Entropy of the six-colouring problem on the king's-move lattice

The infinite king's-move lattice has a site at each integer (x,y). Bonds join sites that differ by (1,0), (0,1), (1,−1) or (1,1). Each site has one of the colours a, b, c, d, e, f, and δᵢⱼ is 1 for equal colours and 0 otherwise. The Boltzmann weight has a factor (1 − δᵢⱼ) for each bond. Bound κ = lim Z^(1/N), where Z sums these weights on a rectangle of N sites with free boundaries. The entropy per site is ln κ.

Bounds are rounded outwards (lower ones down, upper ones up). Gaps and percentages come from the printed numbers.

Let λₙ and μₙ be the growth factors of Z per row on an open strip and on a cylinder, with rows of n sites. Building Z column by column instead uses a matrix S that is symmetric, because the weights are mirror symmetric. Rayleigh's principle for S, with half of a strip as trial vector, gives κ^(n−m) ≥ λₙ/λₘ for odd m < n, and tr Sⁿ gives κⁿ ≤ μₙ for even n (Calkin–Wilf).

Each growth factor is the top eigenvalue of a transfer matrix T. Rows equivalent under spatial symmetry or any permutation of the states form one class. Entry (i, j) sums the weights of all rows of class j that can follow one of class i. Rows that are forbidden, or that nothing can follow, are left out.

Strip of 1, on a alone: λ₁ = 5.
Strip of 2, on ab alone: λ₂ = 12. Closing it changes nothing, so μ₂ = λ₂.
Strip of 3, on aba, abc: T = [12 24; 6 21], so λ₃ = (33 + 3√73)/2 ≈ 29.316.
Cylinder of 3, on abc alone: μ₃ = 6.
Strip of 4, on abab, abac, abca, abcd: T = [12 48 24 24; 6 33 12 30; 6 24 6 18; 2 20 6 35] maps (36, 26, 18, 19) to (2568, 1860, 1290, 1365), so 2568/36 ≤ λ₄ ≤ 1365/19. Numerically, λ₄ ≈ 71.638.
Cylinder of 4, on abab, abac, abcd: T = [12 48 24; 6 27 18; 2 12 21] has the characteristic factor x³ − 60x² + 591x − 324, so μ₄ ≈ 47.770.

Each eigenvalue lies between a Rayleigh quotient and the largest ratio (Tv)ᵢ/vᵢ of a positive vector (Collatz–Wielandt), and what follows uses those enclosures unrounded, or the exact values. The table takes the best m, and gives the least gap so far in ln κ over the entropy, Δ ≈ 0.90 per site. The times at n = 3 and 5 include finding μₙ.
n | m | κ ≥ | κ ≤ | gap/Δ | time
2 | 1 | 2.4000 | 3.4642 | 41% | <0.01 s
3 | 1 | 2.4214 | – | 40% | 0.01 s
4 | 3 | 2.4436 | 2.6290 | 8.1% | 0.05 s
5 | 3 | 2.4440 | – | 8.1% | 0.3 s
6 | 5 | 2.4447 | 2.4941 | 2.2% | 2 s
7 | 5 | 2.4448 | – | 2.2% | 2 s

Parity matters here: μ₃^(1/3) = 1.817 is below κ.

Altogether 2.4448 ≤ κ ≤ 2.4941, so 0.893 ≤ ln κ ≤ 0.914. Averaging each interaction independently, like Pauling, gives κ ≈ 6 × (5/6)² × 25/36 = 2.8935, whose logarithm lies 16% of Δ above the upper bound.